Delsarte–Yudin bounds for 121 particles on the sphere S³ with the softened repulsion 1/(r² + 0.12)²

N = 121 classical particles lie on the unit sphere in ℝ⁴, and r is the chord between two. The energy E sums 1/(r² + 0.12)² over all 7260 pairs, and E₀ is its minimum.

Bounds are rounded outwards (lower ones down, upper ones up). Gaps come from the printed bounds, and shares of the gap are rounded so that they add up.

With t = x·y = 1 − r²/2, a pair has f(t) = 1/(2.12 − 2t)². The zonal polynomials of S³ are P₁ = t, P₂ = (4t² − 1)/3, P₃ = 2t³ − t, P₄ = (16t⁴ − 12t² + 1)/5, P₅ = (16t⁵ − 16t³ + 3t)/3, P₆ = (64t⁶ − 80t⁴ + 24t² − 1)/7, P₇ = 16t⁷ − 24t⁵ + 10t³ − t, … By the addition theorem, each structure factor S_k = 1 + (2/121) Σ_pairs P_k(t) is a sum of squares. For h = Σ c_k P_k,
E = 7320.5 c₀ − 60.5 h(1) + Σ_pairs (f − h) + 60.5 Σ_(k≥1) c_k S_k,
so E₀ ≥ 7320.5 c₀ − 60.5 h(1) if h ≤ f and c₁, c₂, … ≥ 0.

Where should h touch f? The uniform moments are ⟨t^j⟩ = 0, 1/4, 0, 1/8, 0, 5/64, 0, 7/128, 0, … If S₁ to S_m vanished, a particle's 120 partners would have Σ t^j = 121⟨t^j⟩ − 1 = −1, 117/4, −1, 113/8, −1, 541/64, −1, 719/128, −1, … up to j = m. Rule m, the Gauss or Radau quadrature for these sums, puts w partners at each root t of a polynomial. As f's derivatives are nonnegative, its Hermite interpolant there is an h ≤ f. Each has c_k ≥ 0, and proves E₀ ≥ 60.5 Σ w f. The last column is the rule's own 1 + Σ w P_(m+1)(t), which no real configuration can make negative. The table skips some m, and its entries are calculated from the unrounded t and w.
m | polynomial | t (w) | f(t) | lower bound | S_(m+1)
1 | 120t + 1 | −0.008 (120) | 0.2190 | 1590 | −39
2 | (t + 1)(476t − 113) | −1 (23.83), 0.237 (96.17) | 0.05891, 0.3695 | 2234 | −43
3 | 464t² + 12t − 113 | −0.507 (59.44), 0.481 (60.56) | 0.1019, 0.7450 | 3096 | −22
4 | (t + 1)(678t² − 202t − 113) | −1 (8.44), −0.286 (66.34), 0.584 (45.22) | 0.05891, 0.1381, 1.101 | 3597 | −24
6 | (t + 1)(1616t³ − 486t² − 606t + 81) | −1 (3.89), −0.549 (39.01), 0.126 (52.7), 0.723 (24.4) | 0.05891, 0.09658, 0.2867, 2.206 | 4412 | −15
7 | 1456t⁴ + 160t³ − 1032t² − 60t + 81 | −0.815 (15.99), −0.330 (42.17), 0.271 (43.2), 0.764 (18.64) | 0.07112, 0.1294, 0.4016, 2.850 | 4662 | −9.8
9 | 352t⁵ + 80t⁴ − 320t³ − 48t² + 54t + 3 | −0.874 (9.25), −0.528 (28.04), −0.054 (38.39), 0.428 (30.92), 0.801 (13.4) | 0.06686, 0.09911, 0.2015, 0.6252, 3.727 | 4865.4 | −5.0
10 | (t + 1)(3264t⁵ − 240t⁴ − 2720t³ + 144t² + 408t − 9) | −1 (1.14), −0.791 (13.92), −0.426 (29.35), 0.022 (35.38), 0.462 (27.7), 0.807 (12.51) | 0.05891, 0.07297, 0.1132, 0.2320, 0.6981, 3.908 | 4891.1 | −2.1
11 | 1920t⁶ + 1344t⁵ − 1840t⁴ − 1120t³ + 384t² + 168t − 9 | −0.933 (3.83), −0.720 (15.23), −0.375 (28.34), 0.049 (33.61), 0.471 (26.68), 0.808 (12.32) | 0.06296, 0.07886, 0.1215, 0.2446, 0.7197, 3.947 | 4895.63 | 5.9
At m = 12, the rule has a root outside (−1, 1). Rule 11 has S₁₃ = 8.5, S₁₄ = −5.2, S₁₅ = −2.8, S₁₆ = 2.7, S₁₇ = −0.055.

For an explicit h of degree 6, round the nodes to −1, −0.5, −0.5, 0.1, 0.1, 0.7, 0.7 (doubled where h is tangent). Calculated unrounded and shown to 5 decimals, f's divided differences are
order 0: 0.05891, 0.10273, 0.10273, 0.27127, 0.27127, 1.92901, 1.92901
order 1: 0.08763, 0.1317, 0.2809, 0.56514, 2.76291, 10.71674
order 2: 0.08814, 0.24866, 0.47374, 3.66295, 13.25638
order 3: 0.14592, 0.37513, 2.65767, 15.98905
order 4: 0.20837, 1.90212, 11.10948
order 5: 0.99632, 7.6728
order 6: 3.92734
h = 0.05891 + 0.08763(t + 1) + 0.08814(t + 1)(t + 0.5) + 0.14592(t + 1)(t + 0.5)² + 0.20837(t + 1)(t + 0.5)²(t − 0.1) + 0.99632(t + 1)(t + 0.5)²(t − 0.1)² + 3.92734(t + 1)(t + 0.5)²(t − 0.1)²(t − 0.7)
= 0.21751 + 0.50385t + 0.41645t² − 0.88705t³ + 0.43082t⁴ + 5.3164t⁵ + 3.92734t⁶
= 0.68229 + 1.7217 P₁ + 2.21152 P₂ + 2.21468 P₃ + 1.66875 P₄ + 0.99682 P₅ + 0.42955 P₆.
Here f − h = (t + 1)(t + 0.5)²(t − 0.1)²(t − 0.7)² f⁽⁷⁾(ξ)/5040 ≥ 0, h(1) = 9.9253 and E₀ ≥ 4394.

Rule 11 violates S₁₄ ≥ 0. Linear programs go further, with h ≤ f proved in interval arithmetic.
degree | k > 11 held at S_k ≈ 0 | nearest shells t (w) with w ≥ 0.01, uncertified | lower bound | next S_k ≤ −0.002 (k ≤ 32) | seconds
14 | 14 | 0.058 (32.68), 0.472 (26.43), 0.809 (12.29) | 4896.24 | S₁₅ = −6.8 | 0.09
15 | 14, 15 | 0.098 (26.67), 0.478 (25.54), 0.809 (12.2) | 4897.61 | S₁₆ = −4.8 | 0.1
16 | 14, 15, 16 | 0.187 (15.92), 0.487 (23.92), 0.81 (12.11) | 4898.97 | S₁₇ = −3.4 | 0.09
17 | 14, 15, 16, 17 | 0.291 (12.26), 0.5 (20.82), 0.81 (12.01) | 4900.17 | S₁₈ = −0.92 | 0.1
32 | 14, 15, 16, 17, 18, 19, 23, 27, 28 | 0.322 (12.2), 0.506 (19.43), 0.81 (11.98) | 4900.44 | – | 0.2

The best of 1000 numerical descents has, numerically, 16 kinds of site, with t from −1 to 0.869. Its verified energy gives 4900.44 ≤ E₀ ≤ 4904.43. Random positions average 7315, so the correlation energy (the amount that the upper bound saves) is 2411. Relative to the correlation energy, the gap is 137% at degree 1, 111% at 2, 75% at 3, 54% at 4, 20% at 6, 10% at 7, 1.6% at 9, 0.55% at 10, 0.36% at 11, 0.34% at 14, 0.28% at 15, 0.23% at 16, 0.18% at 17 and 0.17% at 32.

Of the remaining gap of 3.99, Σ (f − h) supplies 49.7% (all shares are uncertified, and from unrounded values). Here the trial's pairs are assigned to the relaxed optimum's nearest shell in t, for the first 7 of 11:
r | partners, relaxed | partners, trial | share of gap
0.616 | 12.0 | 12.13 | 48.4%
0.994 | 19.4 | 19.77 | 1.1%
1.164 | 12.2 | 12.36 | 0.1%
1.345 | 2.84 | 0.86 | under 0.1%
1.415 | 27.6 | 29.42 | under 0.1%
1.600 | 9.51 | 11.8 | under 0.1%
1.676 | 6.24 | 0.76 | under 0.1%
The S_k supply 50.3%, with 22.5% from those that the next table leaves out. Forbidding P_k at degree 32 adds the last column to the relative gap. A 0 means zero within the solvers' tolerance.
k | c_k | relaxed S_k | trial S_k | share of gap | loss
1 | 2.30 | 0 | 3.7×10⁻⁶ | under 0.1% | 173%
2 | 3.39 | 0 | 1.2×10⁻⁵ | 0.1% | 127%
6 | 2.47 | 0 | 0.0018 | 6.7% | 28%
9 | 0.548 | 0 | 0.0027 | 2.2% | 3.9%
10 | 0.225 | 0 | 0.027 | 9.2% | 0.67%
11 | 0.0572 | 0 | 0.082 | 7.1% | 0.023%
12 | 0 | 8.9 | 8.8 | 0% | 0
13 | 0 | 0.43 | 0.12 | 0% | 0
14 | 0.0195 | 0 | 0.083 | 2.5% | 0.12%

No slack term can exceed the gap, so a ground state has every r ≥ 0.35 (by interval bounds on the last f − h; the trial's least is 0.512) and S₁ ≤ 3.99/(60.5c₁) ≤ 0.029, or |Σx| ≤ 1.9.